Ground-state conditions on ⟨X⟩ for the mixed-field Ising antiferromagnet on the square-kagome lattice with centred squares, J = (1, 1, 1), g = 3.5, h = 1.5

Spins 1/2 with Pauli matrices X, Y, Z sit on the infinite square-kagome lattice with centred squares. Its 2D cell has seven sites (A1 to A4, B1, B2, C), and B1(0,−1) is B1 shifted by (0,−1) cells. Each cell's 16 bonds form three symmetry classes:
class 1, J₁ = 1: A1–B1, A1–B2, A2–B1(0,−1), A2–B2(1,0), A3–B1(0,−1), A3–B2, A4–B1, A4–B2(1,0) (making a connected net)
class 2, J₂ = 1: A1–A3, A1–A4, A2–A3, A2–A4 (making squares)
class 3, J₃ = 1: A1–C, A2–C, A3–C, A4–C (spokes, making four-arm stars)
H = Σ J ZᵢZⱼ − h Σ Xᵢ − g Σ Zᵢ counts each bond once, with g = 3.5 and h = 1.5. Bound x(B), the mean of ⟨X⟩ over the B sites, from both sides, for every periodic state that has the least energy per site, e.

Bounds and ranges are rounded outwards (lower ends down, upper ends up). Widths and percentages come from the printed numbers.

Let z₁, z₂, z₃ be the means of ⟨ZZ⟩ over each class, x(A), x(B), x(C) those of ⟨X⟩ over each letter's sites and m(A), m(B), m(C) those of ⟨Z⟩ over each letter's sites. Then e = (8/7)z₁ + (4/7)z₂ + (4/7)z₃ − (6/7)x(A) − (3/7)x(B) − (3/14)x(C) − 2m(A) − m(B) − 0.5 m(C). A ground state is stationary, ⟨[H, O]⟩ = 0 for any local O. It is also stable, ⟨P†[H, P]⟩ ≥ 0, as no local operator P can lower its energy (Bratteli–Kishimoto–Robinson). Both conditions are linear in the state, so they survive averaging over symmetries.

Call B1 site 0 and its neighbours A1, A4, A2(0,1), A3(0,1) sites 1 to 4. Then
  [H, Z₀]/2i = 1.5 Y₀
  [H, Y₀]/2i = 3.5 X₀ − 1.5 Z₀ − X₀Z₁ − X₀Z₂ − X₀Z₃ − X₀Z₄
For P = aZ₀ + ibY₀, stability reads a²(1.5 x(B)) + 2ab(1.5) + b²(3.5 m(B) + 1.5 x(B) − 4z₁) ≥ 0 for all real a and b. In particular a = ±b gives 3x(B) + 3.5 m(B) − 4z₁ + 3 ≥ 0 and 3x(B) + 3.5 m(B) − 4z₁ − 3 ≥ 0.
Stationarity of Y₀Z₁, with equivalent strings merged, is
  −x(B) + 3.5 ⟨X₀Z₁⟩ + 1.5 ⟨Y₀Y₁⟩ − 1.5 z₁ − ⟨X₀Z₁Z₂⟩ − ⟨X₀Z₁Z₃⟩ − ⟨X₀Z₁Z₄⟩ = 0.

Any state bounds e from above. These repeat a unit along the given cell vectors, perhaps with commuting or disjoint gates on top, so that interval arithmetic can evaluate them on the infinite lattice.
optimized unit | repeated by | e ≤
seven unentangled spins | (1,0) (0,1) | −2.5592
seven spins with 16 commuting gates exp(−iθSᶻSᶻ), one a bond, in local axes | (1,0) (0,1) | −2.6433
one 14-site cluster | (1,1) (1,−1) | −2.6538
one 14-site cluster joined by three 4-site gates | (1,0) (0,2) | −2.6630

The matrix ⟨P†Q⟩ over any list of operators is positive semidefinite in every state. A ground state averaged over symmetries keeps its energy, so entries can be equated under translations and 8 point operations, and many vanish or coincide by spin symmetries and time reversal. Optimizing over the remaining entries, or moments, is a semidefinite program, whose dual certificate is verified in interval arithmetic. Lists are centred on A1, B1 and C, with 1 included, and reach is the sum of an operator's sites' distances from the centre, in bonds. This positivity uses X, Y, Z to reach 2 (39+45+27); H's own bond strings to reach 4 (22+28+16); other Pauli strings on bonds to reach 2 (72+48+64). Stability uses X, Y, Z to reach 1 (18+15+15); bond strings to reach 1 (45+36+36). The equations come from those short products O of two listed operators whose commutator needs no new moment. Each row minimizes and maximizes x(B), and also e where no trial energy is assumed.
row | constraints | moments | equations | x(B) | width, of the possible 2 | e | seconds for x(B)
1 | positivity, and e at most the unentangled state's | 1161 | 0 | 0.057 to 0.945 | 44% | ≥ −2.6663 | 2
2 | positivity, and e at most the best trial state's | 1161 | 0 | 0.491 to 0.655 | 8.2% | ≥ −2.6663 | 3
3 | positivity and stationarity, with no trial state | 1161 | 73 | −0.898 to 0.903 | 90% | −2.6661 to 5.9252 | 3
4 | row 3, and stability for P on one site | 1161 | 73 | 0.474 to 0.708 | 12% | −2.6661 to −2.5227 | 3
5 | row 3, and stability for sums of one-site operators | 1161 | 73 | 0.508 to 0.632 | 6.2% | −2.6661 to −2.5954 | 3
6 | row 5, with bond strings in those sums | 1293 | 119 | 0.556 to 0.586 | 1.5% | −2.6661 to −2.6533 | 7
7 | row 6 without stationarity | 1293 | 0 | 0.543 to 0.607 | 3.2% | −2.6663 to −2.6448 | 4
8 | row 6, and e at most the best trial state's | 1293 | 119 | 0.560 to 0.585 | 1.3% | ≥ −2.6661 | 4
9 | row 8 with longer lists | 3577 | 162 | 0.565 to 0.577 | 0.60% | ≥ −2.6649 | 50

Row 9 takes H's own bond strings to reach 5 (38+40+24); products of spins two steps apart to reach 2 (117+126+54) for positivity. The trial energy alone (row 2) leaves a window of 0.164, stability and stationarity alone (row 6) leave 0.03, and together (row 8) they leave 0.025. With no wavefunction at all, the conditions prove e ≤ −2.6533, which beats the unentangled state but not the best one.

The rows' certificates aren't printed. Row 9 gives the best lower bound on e, and a trial state the best upper one. So −2.6649 ≤ e ≤ −2.6630. Diagonalizing 14 sites with periods (1,1) (1,−1) gives an uncertified −2.6649.
The result is 0.565 ≤ x(B) ≤ 0.577, from row 9. The unentangled state has 0.474, which is ruled out, and the best trial state has 0.565. Row 8 also bounds other symmetry-averaged means:
mean | proved range
z₁ | 0.115 to 0.136
z₂ | −0.236 to −0.191
z₃ | 0.134 to 0.154
ZZ on A1–A2 (2 steps apart) | 0.224 to 0.288
ZZ on A1–B1(0,−1) (2 steps apart) | 0.171 to 0.219
ZZ on A1–C(−1,0) (3 steps apart) | 0.159 to 0.207

At other fields, row 6 needs no trial state to give:
h | x(B) | e | width of e's range, relative to its lower end
0.5 | 0.147 to 0.860 | −2.1292 to −1.7479 | 18%
1 | 0.334 to 0.410 | −2.3342 to −2.3051 | 1.2%
2 | 0.692 to 0.703 | −3.0545 to −3.0489 | 0.18%
2.5 | 0.770 to 0.774 | −3.4695 to −3.4664 | 0.089%
3.5 | 0.851 to 0.853 | −4.3416 to −4.3403 | 0.030%